A ladder of bounds on the lowest ¹Σg⁺, ³Σu⁺ and ¹Σu⁺ levels of two electrons on six charges 3/2 (line, R = 1.5 bohr)

Two electrons move in the continuum around fixed point charges: X(1), X(2), X(3), X(4), X(5) and X(6) lie on a line in that order, with spacing R, where R = 1.5. In atomic units Ĥ = h₁ + h₂ + 1/r₁₂, with h = −∇²/2 − (3/2)/r_X(1) − (3/2)/r_X(2) − (3/2)/r_X(3) − (3/2)/r_X(4) − (3/2)/r_X(5) − (3/2)/r_X(6). Energies omit the Coulomb energy among the centres, 5·(9/4)/1.5 + 4·(9/4)/3 + 3·(9/4)/4.5 + 2·(9/4)/6 + (9/4)/7.5 = 13.05. The point group is D∞h, of whose rotations about the z axis only multiples of 45° are used to sort the states. In each of the sectors ¹Σg⁺ (totally symmetric), ³Σu⁺ (transforming like z) and ¹Σu⁺, the levels are E₀ ≤ E₁ ≤ …, with each multiplet counted once. Enclose E₀.

Bounds are rounded outwards (lower ones and ρ down, upper ones up). Percentage gaps come from the printed numbers.

The simplest bound unites the centres. With the hydrogen-like g_A = −∇²/2 − 9/r_A, h = (1/6)g_X(1) + (1/6)g_X(2) + (1/6)g_X(3) + (1/6)g_X(4) + (1/6)g_X(5) + (1/6)g_X(6), so dropping the repulsion and filling each g's shells gives at least −81 for singlets (1s²) and −50.625 for triplets (1s 2s). The states of h below −1.71 are counted by the eigenvalues above 1 of its Birman–Schwinger kernel. Expanding that in 2310 Sturmians, with a bound on the rest, shows that eigenvalue number 25 is at most 0.998, so there are only 24: 6×σg + 4×σu + 3×πu + 2×πg + δg + δu. Gaussian orbitals |i⟩ approximate those, and 2×σu + πg + πu + 2×σg more allow for correlation. Bounds on their residuals prove h ≥ Σ eᵢ|i⟩⟨i| − 1.71(1 − P), where P projects on all 32. These are the main ones used below, with their radius about the centre of charge, their mean inverse distance from each kind of centre (which shows where they sit) and their e:

orbital | √⟨r²⟩ | ⟨1/r_X(1)⟩ | ⟨1/r_X(2)⟩ | ⟨1/r_X(3)⟩ | e
1σg | 1.41 | 0.30 | 0.58 | 1.10 | −4.677
1σu | 2.14 | 0.39 | 0.82 | 0.72 | −4.344
2σg | 2.58 | 0.50 | 0.80 | 0.59 | −3.976
2σu | 2.73 | 0.58 | 0.55 | 0.74 | −3.582

¹Σg⁺ has 8·9/2 (σg⊗σg) + 6·7/2 (σu⊗σu) + 4·5/2 (πu⊗πu) + 3·4/2 (πg⊗πg) + 1·2/2 (δg⊗δg) + 1·2/2 (δu⊗δu) = 75 configurations. ³Σu⁺ has 8·6 (σg⊗σu) + 4·3 (πu⊗πg) + 1·1 (δg⊗δu) = 61 configurations. ¹Σu⁺ has 8·6 (σg⊗σu) + 4·3 (πu⊗πg) + 1·1 (δg⊗δu) = 61 configurations. Without repulsion a configuration has its bare energy, the sum of its e. A state with an electron outside P is only known to lie above −4.677 − 1.71 = −6.387, a ceiling on every bound from these orbitals. Bazley's projection restores part of the repulsion: by Cauchy–Schwarz, 1/r₁₂ is at least the operator that is (Q r₁₂ Q)⁻¹ on a set Q of configurations and 0 elsewhere, so that replacement lowers every level.

Alone in Q, a configuration is lifted by 1/⟨r₁₂⟩, which is less than its true ⟨1/r₁₂⟩, while the others stay at their bare energies. The lowest few are:

sector | configuration | bare | ⟨r₁₂⟩ | bare + 1/⟨r₁₂⟩ | ⟨1/r₁₂⟩
¹Σg⁺ | (1σg)² | −4.677 − 4.677 = −9.354 | 1.761 | −8.79 | 0.795
¹Σg⁺ | (1σu)² | −4.344 − 4.344 = −8.688 | 2.612 | −8.31 | 0.625
¹Σg⁺ | 1σg 2σg | −4.677 − 3.976 = −8.653 | 2.515 | −8.26 | 0.651
¹Σg⁺ | (2σg)² | −3.976 − 3.976 = −7.952 | 3.110 | −7.63 | 0.564
³Σu⁺ | 1σg 1σu | −4.677 − 4.344 = −9.021 | 2.887 | −8.67 | 0.406
³Σu⁺ | 1σu 2σg | −4.344 − 3.976 = −8.320 | 3.687 | −8.05 | 0.365
³Σu⁺ | 1σg 2σu | −4.677 − 3.582 = −8.259 | 2.779 | −7.90 | 0.450
³Σu⁺ | 2σg 2σu | −3.976 − 3.582 = −7.558 | 4.157 | −7.32 | 0.338
¹Σu⁺ | 1σg 1σu | −4.677 − 4.344 = −9.021 | 1.696 | −8.43 | 0.821
¹Σu⁺ | 1σu 2σg | −4.344 − 3.976 = −8.320 | 2.096 | −7.84 | 0.760
¹Σu⁺ | 1σg 2σu | −4.677 − 3.582 = −8.259 | 2.656 | −7.88 | 0.664
¹Σu⁺ | 2σg 2σu | −3.976 − 3.582 = −7.558 | 2.277 | −7.12 | 0.681

With Q made of all configurations of the lowest orbitals (43 s in all), each sector's first two levels are bounded as follows:

orbitals | size of Q in ¹Σg⁺ | E₀ ≥ | E₁ ≥ | size of Q in ³Σu⁺ | E₀ ≥ | E₁ ≥ | size of Q in ¹Σu⁺ | E₀ ≥ | E₁ ≥
1 | 1 | −8.787 | −8.688 | 0 | −9.021 | −8.320 | 0 | −9.021 | −8.320
2 | 2 | −8.778 | −8.653 | 1 | −8.675 | −8.320 | 1 | −8.432 | −8.320
3 | 4 | −8.768 | −8.276 | 2 | −8.660 | −8.259 | 2 | −8.427 | −8.259
4 | 6 | −8.766 | −8.253 | 4 | −8.653 | −7.998 | 4 | −8.410 | −7.877
7 | 10 | −8.762 | −8.246 | 6 | −8.652 | −7.989 | 6 | −8.408 | −7.858
11 | 18 | −8.756 | −8.237 | 13 | −8.650 | −7.987 | 13 | −8.400 | −7.842
18 | 27 | −8.755 | −8.234 | 20 | −8.650 | −7.986 | 20 | −8.396 | −7.837
24 | 42 | −8.753 | −8.231 | 31 | −8.649 | −7.984 | 31 | −8.395 | −7.833
29 | 54 | −8.753 | −8.229 | 43 | −8.649 | −7.983 | 43 | −8.393 | −7.829
32 | 75 | −8.748 | −8.223 | 61 | −8.648 | −7.982 | 61 | −8.389 | −7.823

For a normalized ψ of K symmetrized correlated Gaussians, λ = ⟨Ĥ⟩ is an upper bound and r = (Ĥ − λ)ψ is the residual. If λ < ρ ≤ E₁, then (Ĥ − E₀)(Ĥ − ρ) ≥ 0, which gives Temple's E₀ ≥ λ − ‖r‖²/(ρ − λ). Even with half its kinetic energy, h is certified to stay above −7.3. So with T the electrons' kinetic energy and any s > 0, Ĥ + c ≥ (T + s)/2 for c = 14.6 + s/2. Dividing the product by Ĥ + c discounts the residual's short wavelengths, and gives the weighted bound E₀ ≥ λ − μ(ρ + c)/(ρ − λ) for a certified μ ≥ 2⟨r|(T + s)⁻¹|r⟩. Both norms are rounded up far enough to cover the rounding of λ.

¹Σg⁺ has ρ = −8.223, s = 2 and c = 15.6:

K | λ | ‖r‖² | μ | Temple's bound | weighted bound | seconds
4 | −8.567 | 3.60 | 0.217 | −19.1 | −13.221 | 0.1
8 | −8.657 | 3.12 | 0.120 | −15.85 | −10.697 | 0.3
16 | −8.701 | 2.02 | 0.0412 | −12.93 | −9.337 | 0.7
32 | −8.717 | 1.23 | 0.0112 | −11.21 | −8.885 | 1.8
64 | −8.7218 | 0.623 | 0.00192 | −9.98 | −8.7502 | 5.8
128 | −8.72256 | 0.270 | 0.000243 | −9.264 | −8.72615 | 20
256 | −8.722649 | 0.109 | 2.15×10⁻⁵ | −8.941 | −8.722967 | 71

In the last row ρ − λ = 0.499649, so the weighted bound subtracts 2.15×10⁻⁵·7.377/0.499649 ≤ 0.000318.

³Σu⁺ has ρ = −7.982, s = 2 and c = 15.6:

K | λ | ‖r‖² | μ | Temple's bound | weighted bound | seconds
4 | −8.494 | 3.61 | 0.204 | −15.55 | −11.530 | 0.1
8 | −8.573 | 2.79 | 0.0978 | −13.30 | −9.834 | 0.3
16 | −8.613 | 2.05 | 0.0372 | −11.87 | −9.063 | 0.7
32 | −8.6277 | 1.09 | 0.00857 | −10.32 | −8.7289 | 1.6
64 | −8.6308 | 0.519 | 0.00144 | −9.431 | −8.6478 | 5.1
128 | −8.63141 | 0.239 | 0.000161 | −9.000 | −8.63330 | 14
256 | −8.631464 | 0.0859 | 1.54×10⁻⁵ | −8.764 | −8.631645 | 55

In the last row ρ − λ = 0.649464, so the weighted bound subtracts 1.54×10⁻⁵·7.618/0.649464 ≤ 0.000181.

¹Σu⁺ has ρ = −7.823, s = 2 and c = 15.6:

K | λ | ‖r‖² | μ | Temple's bound | weighted bound | seconds
4 | −8.169 | 3.75 | 0.263 | −19.1 | −14.081 | 0.08
8 | −8.273 | 3.08 | 0.141 | −15.12 | −10.710 | 0.2
16 | −8.327 | 2.28 | 0.0543 | −12.86 | −9.165 | 0.4
32 | −8.349 | 1.44 | 0.0141 | −11.09 | −8.558 | 1.1
64 | −8.3540 | 0.742 | 0.00282 | −9.76 | −8.3954 | 3.3
128 | −8.35497 | 0.320 | 0.000324 | −8.957 | −8.35971 | 16
256 | −8.355084 | 0.127 | 2.92×10⁻⁵ | −8.594 | −8.355511 | 68

In the last row ρ − λ = 0.532084, so the weighted bound subtracts 2.92×10⁻⁵·7.777/0.532084 ≤ 0.000427.

Here are the lower bounds together. In brackets is each one's gap to the best upper bound, relative to the ionization energy (the ion's ground energy, from a separate trial function, less this level's upper bound: −4.672 + 8.722 = 4.050 for ¹Σg⁺, −4.672 + 8.631 = 3.959 for ³Σu⁺, −4.672 + 8.355 = 3.683 for ¹Σu⁺).

method | ¹Σg⁺ | ³Σu⁺ | ¹Σu⁺
united centres | −81 (1785%) | −50.625 (1061%) | −81 (1972%)
bare | −9.354 (16%) | −9.021 (9.8%) | −9.021 (18%)
Bazley, one configuration | −8.787 (1.6%) | −8.675 (1.1%) | −8.432 (2.1%)
Bazley, 32 orbitals | −8.748 (0.63%) | −8.648 (0.42%) | −8.389 (0.92%)
Temple | −8.941 (5.4%) | −8.764 (3.3%) | −8.594 (6.5%)
weighted | −8.722967 (0.0079%) | −8.631645 (0.0046%) | −8.355511 (0.012%)
E₀ ∈ | [−8.722967, −8.722649] | [−8.631645, −8.631464] | [−8.355511, −8.355084]

³Σu⁺ − ¹Σg⁺ is in [0.091004, 0.091503], and the first row whose bound on ³Σu⁺ proves that order is "Bazley, one configuration". ¹Σu⁺ − ¹Σg⁺ is in [0.367138, 0.367883], and the first row whose bound on ¹Σu⁺ proves that order is "Bazley, one configuration". Adding 13.05 for the centres puts ¹Σg⁺ above 4.327, at least 6.577 above separated centres with one 1s electron on a charge 3/2 and one 1s electron on another charge 3/2 (−9/8 − 9/8 = −2.25). Adding 13.05 for the centres puts ³Σu⁺ above 4.418, at least 6.668 above separated centres with one 1s electron on a charge 3/2 and one 1s electron on another charge 3/2. The lowest triplet is ³Σu⁺, as the same methods give ³Σg⁺ ≥ −8.264, ³Πu ≥ −7.142, ³Πg ≥ −6.943 and at least −6.392 in every other sector. The last trial functions have these means, which are not bounds (Σ runs over the electrons, and equivalent centres are averaged):

state | kinetic energy | r₁₂ | 1/r₁₂ | Σ1/r_X(1) | Σ1/r_X(2) | Σ1/r_X(3)
¹Σg⁺ | 2.412 | 2.73 | 0.475 | 0.674 | 1.349 | 1.847
³Σu⁺ | 2.608 | 3.29 | 0.349 | 0.730 | 1.474 | 1.658
¹Σu⁺ | 2.604 | 2.54 | 0.510 | 0.770 | 1.356 | 1.697